Ground-state phase diagram of the Ising model on the Shastry–Sutherland lattice

The infinite Shastry–Sutherland lattice has sites (1,−2), (−2,−1), (2,1), (−1,2), repeated with periods (6,0) and (0,6), with metric R² = x² + y². Each site has a spin σ = ±1, and H = Σ J σᵢσⱼ, counting each pair once, with couplings labelled by symmetry class.

class | R² | example | pairs per site
1 | 8 | (4,−1) to (2,1) | 1/2
2 | 10 | (2,1) to (−1,2) | 2
6 | 36 | (−4,1) to (2,1) | 2
7 | 58 | (−5,−2) to (2,1) | 2

Bound the ground-state energy per site, E₀, for all real J₁, J₂, J₆ and J₇.

With spatial averages C = ⟨σᵢσⱼ⟩, the energy per site is E = (1/2)J₁C₁ + 2J₂C₂ + 2J₆C₆ + 2J₇C₇. An inequality that holds in every state of a small cluster can be averaged over all the cluster's symmetry images. That makes it a linear constraint on these moments in any configuration, periodic or not. Below, a, b, c, … are the values on a cluster's sites, in order, and brackets give the classes of their pairs.

On the triangle a (1,−2), b (2,1), c (1,4) [ab, bc in class 2; ac in 6], ⟨(a−b+c)²⟩ = 3 − 4C₂ + 2C₆ ≥ 1, as the sum is odd, so L₁ = 1 − 2C₂ + C₆ ≥ 0.
On the triangle a (1,−2), b (2,1), c (8,1) [ab in 2; bc in 6; ac in 7], (a−b+c)² ≥ 1 gives L₂ = 1 − C₂ − C₆ + C₇ ≥ 0.
On (1,−2), (8,1), (1,4) [ac in 6; ab, bc in 7], (a−b+c)² ≥ 1 gives L₃ = 1 + C₆ − 2C₇ ≥ 0.
On the sites of L₃, (a+b+c)² ≥ 1 gives L₄ = 1 + C₆ + 2C₇ ≥ 0.
On the sites of L₂, (a+b−c)² ≥ 1 gives L₅ = 1 + C₂ − C₆ − C₇ ≥ 0.
On the sites of L₁, (a+b+c)² ≥ 1 gives L₆ = 1 + 2C₂ + C₆ ≥ 0.
On (2,1), (−1,2), (1,4) [bc in 1; ab, ac in 2], (b+c−a)² ≥ 1 gives L₇ = 1 + C₁ − 2C₂ ≥ 0.
On the sites of L₇, (a+b+c)² ≥ 1 gives L₈ = 1 + C₁ + 2C₂ ≥ 0.

These, with the obvious 1 − C₁ ≥ 0, enclose a polytope with 11 vertices. As E is linear, its least value at a vertex bounds E₀ from below.

vertex | k with Lₖ = 0 | C₁ | C₂ | C₆ | C₇ | E
I | 1, 2, 3, 5, 7 | 1 | 1 | 1 | 1 | (J₁ + 4J₂ + 4J₆ + 4J₇)/2
II | 2, 4, 5, 6, 8 | 1 | −1 | 1 | −1 | (J₁ − 4J₂ + 4J₆ − 4J₇)/2
III | 2, 5, 7, 8 | −1 | 0 | 1 | 0 | (4J₆ − J₁)/2
IV | 1, 3, 4, 6 | 1 | 0 | −1 | 0 | (J₁ − 4J₆)/2
V | 1, 2, 4, 7 | 0 | 1/2 | 0 | −1/2 | J₂ − J₇
VI | 3, 5, 6, 8 | 0 | −1/2 | 0 | 1/2 | J₇ − J₂
VII | 1, 3, 4, 6, 7, 8 | −1 | 0 | −1 | 0 | (−J₁ − 4J₆)/2
VIII | 3, 5, 7, 8 | −1 | 0 | 1/3 | 2/3 | (4J₆ + 8J₇ − 3J₁)/6
IX | 2, 4, 7, 8 | −1 | 0 | 1/3 | −2/3 | (4J₆ − 3J₁ − 8J₇)/6
X | 1, 2, 4 | 1 | 1/2 | 0 | −1/2 | (J₁ + 2J₂ − 2J₇)/2
XI | 3, 5, 6 | 1 | −1/2 | 0 | 1/2 | (J₁ − 2J₂ + 2J₇)/2

Periodic structures realize these:
I: σ = +1 everywhere.
II: σ = −1 only where x ≡ 1 mod 2 (4-site cell).
III: σ = −1 only where x ≡ 1 mod 3 (4-site cell).
IV: σ = −1 only where x + y ≡ 1 mod 4 (8-site cell).
V: σ = −1 only where y ≡ 1, 2, 10, 11 mod 12 (8-site cell).
VI: σ = −1 only where y ≡ 1, 5, 8, 10 mod 12 (8-site cell).
VII: σ = −1 only where 3x + y ≡ 1, 11 mod 12 (8-site cell).
VIII: σ = −1 only where y ≡ 1, 4, 5, 8, 11, 16 mod 18 (12-site cell).
IX: σ = −1 only where y ≡ 1, 2, 7 mod 9 (12-site cell).
X: σ = −1 only where x − y ≡ 1, 3, 5, 7, 9, 11 mod 24 (16-site cell).
XI: σ = −1 only where x − y ≡ 1, 5, 7, 11, 15, 21 mod 24 (16-site cell).

As all 11 are realized, the bound is always exact. A realized vertex is a ground state wherever no adjacent vertex (in brackets) is lower, for example:
IX: 3J₁ + 4J₆ ≥ 6J₂ + 2J₇ (II), J₆ + J₇ ≥ 0 (III), 3J₁ + 6J₂ + 2J₇ ≥ 4J₆ (V), J₇ ≥ 2J₆ (VII).
X: J₂ + 2J₆ + 3J₇ ≥ 0 (I), 2J₆ ≥ 3J₂ + J₇ (II), J₇ ≥ J₂ + 2J₆ (IV), J₁ ≤ 0 (V).
XI: 3J₂ + 2J₆ + J₇ ≥ 0 (I), 2J₆ ≥ J₂ + 3J₇ (II), J₂ ≥ 2J₆ + J₇ (IV), J₁ ≤ 0 (VI).

The last table starts from the box in which each moment has its own range, and admits the Lₖ by cluster size. It counts the region's vertices and those that a structure realizes. The searches whose results were kept took 0.3 s.

inequalities | vertices | realized | relative volume
none | 16 | 2 | 8.47
up to 3 sites | 11 | 11 | 1.00